A one-dimensional cluster A₃BC with contact forces

The real line holds three bosons A of mass 2, one particle B of mass 3 and a fixed centre C. H = Σpᵢ²/2mᵢ + Σgᵢⱼδ(xᵢ − xⱼ) over ten pairs (ħ = 1), where g(AA) = 1, g(AB) = −2, g(AC) = −4 and g(BC) = 1. Is A₃BC stable, and where is the bottom E of its spectrum?

Decimal bounds, including those on the margin of stability, are rounded outwards (lower ones down, upper ones up). Percentages come from the printed bounds.

A pair of reduced mass μ has the cusp exp(−κ|x|), with κ = −μg: κ(AA) = −1 × 1 = −1, κ(AB) = 2 × 6/5 = 12/5, κ(AC) = 4 × 2 = 8 and κ(BC) = −1 × 3 = −3. So AB is bound at −½ × 12/5 × 2 = −12/5 and AC is bound at −½ × 8 × 4 = −16.

Share each particle's kinetic energy equally among its attractive pairs (two for A, three for B), which then have reduced masses μ(AB) = 36/13 and μ(AC) = 4. Dropping the AA and BC repulsion leaves E ≥ −Σμg²/2 = −1464/13 ≥ −112.6154.

Barta: E is at least the least Hψ/ψ of any positive ψ. The product ψ of the ten cusps cancels every δ, and decays in each gap at the rate a = Σκ of the pairs spanning it. With vᵢ = −∂ᵢ ln ψ/mᵢ, the ten orderings up to reflection have
ordering | a | v | Hψ/ψ = −Σ½mv² | probability, rounded to sum to 1
AAABC | 42/5, 94/5, 156/5, 21 | −21/5, −26/5, −31/5, 17/5, 0 | −5023/50 | 0.0097
AAACB | 42/5, 94/5, 156/5, 21/5 | −21/5, −26/5, −31/5, 0, 7/5 | −4303/50 | 0.0485
AABAC | 42/5, 94/5, 67/5, 21 | −21/5, −26/5, 9/5, −19/5, 0 | −3199/50 | 0.0226
AABCA | 42/5, 94/5, 67/5, 42/5 | −21/5, −26/5, 9/5, 0, 21/5 | −3359/50 | 0.0565
AACAB | 42/5, 94/5, 39/5, 21/5 | −21/5, −26/5, 0, 9/5, 7/5 | −2543/50 | 0.1940
AACBA | 42/5, 94/5, 39/5, 42/5 | −21/5, −26/5, 0, −1/5, 21/5 | −3119/50 | 0.0970
ABAAC | 42/5, 39/5, 67/5, 21 | −21/5, 1/5, −14/5, −19/5, 0 | −1999/50 | 0.0545
ABACA | 42/5, 39/5, 67/5, 42/5 | −21/5, 1/5, −14/5, 0, 21/5 | −2159/50 | 0.1361
ACAAB | 42/5, 67/5, 39/5, 21/5 | −21/5, 0, 14/5, 9/5, 7/5 | −1583/50 | 0.2722
BAAAC | 21/5, 39/5, 67/5, 21 | −7/5, −9/5, −14/5, −19/5, 0 | −1423/50 | 0.1089
The least value, in AAABC, proves E ≥ −5023/50 = −100.4600. The probabilities go as 1/Πa, and averaging with their unrounded values gives E ≤ −530389/11510 ≤ −46.0807.

The v need not be a gradient. Squaring ∂ᵢ + mᵢvᵢ proves E ≥ −max Σ½mv² whenever the separation speeds of two neighbours, before and after their exchange, add up to at least −2g: −2 for AA, 4 for AB, 8 for AC and −2 for BC. The centre C keeps v = 0. The optimum rounds to this, with v reversed and negated in mirror images.
ordering | v | Σ½mv²
AAABC | −2.38, −3.38, −4.38, 3.19, 0 | 51.53735
AAACB | −2.98, −3.98, −4.98, 0, 1.19 | 51.64535
AABAC | −3.75, −4.75, −0.28, −3.85, 0 | 51.5651
AABCA | −3.34, −4.34, 1.7, 0, 4.15 | 51.5487
AACAB | −3.47, −4.47, 0, 3.02, 2.63 | 51.51755
AACBA | −3.63, −4.63, 0, −0.3, 4.09 | 51.4769
ABAAC | −4.61, −2.33, −2.8, −3.8, 0 | 51.67545
ABACA | −4.47, −1.33, −3.37, 0, 4.2 | 51.63115
ACAAB | −3.94, 0, 3.53, 2.53, 3.39 | 51.62355
BAAAC | −3.78, −2.06, −3.06, −4.06, 0 | 51.5234
In AACAB, for instance, AA has 2 × (−1) = −2, AC has 4.47 + 3.53 = 8 with ACAAB, CA has 3.02 + 4.98 = 8 with AAACB and AB has −0.39 + 4.39 = 4 with AACBA. Hence E ≥ −51.67545.

For an upper bound, let the rate in a gap depend freely on the two groups that it separates: a = 8.1 for A–A₂BC, 6.9 for B–A₃C, 24.4 for C–A₃B, 17.6 for A₂–ABC, 11 for AB–A₂C, 16.9 for AC–A₂B and 28.3 for BC–A₃.
ordering | probability | v | Σ½mv² | contacts Σga
AAABC | 0.0194 | −4.05, −4.75, −5.35, 1.3, 0 | 70.12 | 8.1 + 17.6 − 56.6 + 24.4 = −6.5
AAACB | 0.0687 | −4.05, −4.75, −5.35, 0, 2.3 | 75.52 | 8.1 + 17.6 − 113.2 + 6.9 = −80.6
AABAC | 0.0325 | −4.05, −4.75, 7/30, −3.75, 0 | 53.11 | 8.1 − 35.2 − 33.8 − 97.6 = −158.5
AABCA | 0.0980 | −4.05, −4.75, 7/30, 0, 4.05 | 55.45 | 8.1 − 35.2 + 16.9 − 32.4 = −42.6
AACAB | 0.1767 | −4.05, −4.75, 0, 2.05, 2.3 | 51.10 | 8.1 − 70.4 − 44 − 13.8 = −120.1
AACBA | 0.1506 | −4.05, −4.75, 0, 29/30, 4.05 | 56.77 | 8.1 − 70.4 + 11 − 16.2 = −67.5
ABAAC | 0.0521 | −4.05, −29/30, −2.95, −3.75, 0 | 40.57 | −16.2 − 22 + 16.9 − 97.6 = −118.9
ABACA | 0.1568 | −4.05, −29/30, −2.95, 0, 4.05 | 42.91 | −16.2 − 22 − 67.6 − 32.4 = −138.2
ACAAB | 0.1841 | −4.05, 0, 2.95, 2.05, 2.3 | 37.24 | −32.4 − 67.6 + 11 − 13.8 = −102.8
BAAAC | 0.0611 | −2.3, −2.05, −2.95, −3.75, 0 | 34.90 | −13.8 + 11 + 16.9 − 97.6 = −83.5
The unrounded entries give E ≤ −49.1486, and sums of 3, 8 and 24 such functions, with identical particles told apart and then symmetrized, give −49.2937, −49.8237 and −50.0411 (3.7 s).

Against E ≤ −50.0411, relative gaps are 125% for shared kinetic energy, 101% for Barta and 3.0% for the unrounded v, whose bound is −51.5670 (30 ms). Dropping the AA repulsion lowers that to −63.431. Dropping the BC repulsion lowers that to −55.755. Uncertified, the optimum's multipliers (and the trial state) give probability 0.179 (0.190) to AACAB, 0.128 (0.162) to ACAAB and 0.145 (0.155) to ABACA, the trial state's three likeliest orderings, while ⟨δ⟩ is 3.45 (3.50) for AA, 4.23 (3.96) for AB, 7.61 (7.54) for AC and 3.25 (3.97) for BC.

The same bound on the fragments gives thresholds of at least −37.6294 for B + A₃C, at least −36.4234 for A + A₂BC, at least −30.7756 for AB + A₂C, at least −20.1412 for AC + A₂B, at least −19.1215 for A₂ + ABC, at least −5.4203 for C + A₃B and 0 for BC + A₃. So A₃BC is stable, by at least 12.4117, or about 25% of |E|.